Replacing the long-range repulsion in a C₁₂H₁₀ hydrocarbon with two squares by a short-range lower bound

The molecule is C₁₂H₁₀, with the SMILES C=CC=C1C=C(C2=CC=C2)C1=C. Its 12 carbons, numbered in that order, have one π orbital each, and the 13 bonds are 1–2–…–10, 11–12, 4–11, 6–11 and 7–10. The Hamiltonian is H = −Σ tᵢⱼhᵢⱼ + U Σ nᵢ↑nᵢ↓ + Σ Vᵢⱼ(nᵢ − 1)(nⱼ − 1), where hᵢⱼ = Σσ (c†ᵢσ cⱼσ + h.c.) hops along a bond. The hopping tᵢⱼ is 2.6 eV on 1–2, 3–4, 5–6 and 11–12, 2.2 eV on 2–3, 4–5, 4–11, 6–7 and 6–11, and 2.4 eV on the other bonds, with U = 11.13 eV. The geometry is idealized as flat, with bonds of 1.4 Å, regular rings, radial bonds from the rings and 120° angles in the chains; 1–2–3–4, 2–3–4–11 and 5–6–7–10 are trans. The last sum has each pair of atoms once. At r Å apart, Vᵢⱼ is the Mataga–Nishimoto form U/(1 + Ur/14.4) rounded to 0.01 eV, which at the shortest distances gives 5.35 eV at 1.40 Å, 4.40 eV at 1.98 Å and 3.87 eV at 2.425 Å.

E₀ is the lowest energy of this finite Pariser–Parr–Pople model with 12 π electrons. How much of the repulsion can a short-range model keep, while staying below it as an operator?

Bounds are rounded outwards (lower ones down, upper ones up), and the uniform repulsion W is rounded down. Errors come from the printed numbers.

Up to one-body terms the repulsion is ½Σᵢⱼ Vᵢⱼnᵢnⱼ, with Vᵢᵢ = U. Some of its rows are:
atom 1: 11.13, 5.35, 3.87, 2.88, 2.49, 2.09, 1.74, 1.57, 1.41, 1.52, 2.29, 2.04
atom 2: 5.35, 11.13, 5.35, 3.87, 3.28, 2.59, 2.09, 1.85, 1.63, 1.77, 2.83, 2.38
atom 3: 3.87, 5.35, 11.13, 5.35, 3.71, 3.08, 2.37, 2.01, 1.79, 2.01, 3.71, 3.08
atom 4: 2.88, 3.87, 5.35, 11.13, 5.35, 4.40, 3.08, 2.49, 2.16, 2.49, 5.35, 3.71
atom 5: 2.49, 3.28, 3.71, 5.35, 11.13, 5.35, 3.71, 3.08, 2.49, 2.76, 4.40, 3.08
atom 6: 2.09, 2.59, 3.08, 4.40, 5.35, 11.13, 5.35, 3.71, 3.08, 3.71, 5.35, 3.71

Put xᵢ = nᵢ − 1, so that Σxᵢ = 0; all eigenvalues below are on such neutral vectors. If V − W is positive semidefinite on them, dropping ½x·(V − W)x can only lower the energy. This is Onsager's argument, and it leaves the repulsion W and a one-body potential. The simpler model's ground state, tried in the full H, also gives an upper bound. A uniform on-site W can be as large as V's least eigenvalue, 4.461 eV, whose charge pattern is (0.02, −0.09, 0.19, −0.40, 0.32, −0.49, 0.39, −0.19, 0.13, −0.17, 0.45, −0.15). With W = 4.46 eV, the dropped term's mean in H's numerical ground state is spread over V's eigenvectors as follows.

eigenvalue v | ⟨x²⟩ along it | ½(v − 4.46)⟨x²⟩
4.461 | 0.5073 | 0.0003
4.735 | 0.4363 | 0.060
5.115 | 0.4416 | 0.145
5.502 | 0.4024 | 0.210
5.734 | 0.4446 | 0.283
6.472 | 0.2968 | 0.299
6.682 | 0.2376 | 0.264
7.707 | 0.1874 | 0.304
9.025 | 0.1482 | 0.338
12.627 | 0.0740 | 0.302
17.860 | 0.0312 | 0.209

A small semidefinite program then chooses, for each of three ranges, a W that is positive semidefinite on neutral vectors and makes that mean nearly least, and V − W ⪰ 0 is checked exactly after rounding. The longest-ranged W is not shown. The table has each entry where some W isn't 0.

atom or pair | V | W on-site | W up to one bond
1 | 11.13 | 7.52 | 7.26
2 | 11.13 | 3.27 | 6.08
3 | 11.13 | 5.72 | 6.06
4 | 11.13 | 3.74 | 5.79
5 | 11.13 | 5.25 | 6.44
6 | 11.13 | 4.47 | 5.63
7 | 11.13 | 3.61 | 5.64
8 | 11.13 | 5.01 | 6.58
9 | 11.13 | 4.65 | 7.12
10 | 11.13 | 5.46 | 6.36
11 | 11.13 | 3.63 | 5.60
12 | 11.13 | 6.59 | 7.34
1–2 | 5.35 | 0 | 1.10
2–3 | 5.35 | 0 | 0.57
3–4 | 5.35 | 0 | 0.77
4–5 | 5.35 | 0 | 0.75
4–11 | 5.35 | 0 | 0.51
5–6 | 5.35 | 0 | 0.64
6–7 | 5.35 | 0 | 0.81
6–11 | 5.35 | 0 | 0.40
7–8 | 5.35 | 0 | 0.51
7–10 | 5.35 | 0 | 0.46
8–9 | 5.35 | 0 | 1.23
9–10 | 5.35 | 0 | 1.18
11–12 | 5.35 | 0 | 1.00

Each interacting model's energy is certified by Barta's inequality in Lieb's cone of spin-reflection-positive states, in about 8.6 s. The best determinant found, which breaks spin symmetry with |n↑ − n↓| up to 0.71, gives −19.416 eV, which is 2.381 eV above the last row's upper bound. Errors are measured from that bound, as shares of this correlation energy.

W | largest eigenvalue of V − W | dropped term's mean in H's state | Σ⟨nᵢ↑nᵢ↓⟩ in the simpler model | E₀ ≥ | E₀ ≤ | lower bound's error
none (Hartree) | 17.86 | 9.567 | degenerate | −35.064 | – | 557%
uniform on-site | 13.40 | 2.414 | 1.91 | −24.546 | −21.378 | 115%
on-site | 13.06 | 1.811 | 1.83 | −23.862 | −21.469 | 87%
up to one bond | 9.91 | 0.733 | 1.70 | −22.591 | −21.725 | 33%
up to two bonds | 6.32 | 0.380 | 1.65 | −22.192 | −21.780 | 17%
all of V | 0.00 | 0.000 | 1.60 | −21.798 | −21.797 | –

Cutting V off in the fluctuations x, while keeping the one-body potential, isn't safe. Taking U alone or U and the bonds' Vᵢⱼ as W leaves least eigenvalues of −6.67 and −8.10 eV in V − W, and gives energies of about −15.340 and −22.373 eV, the first of which is above E₀.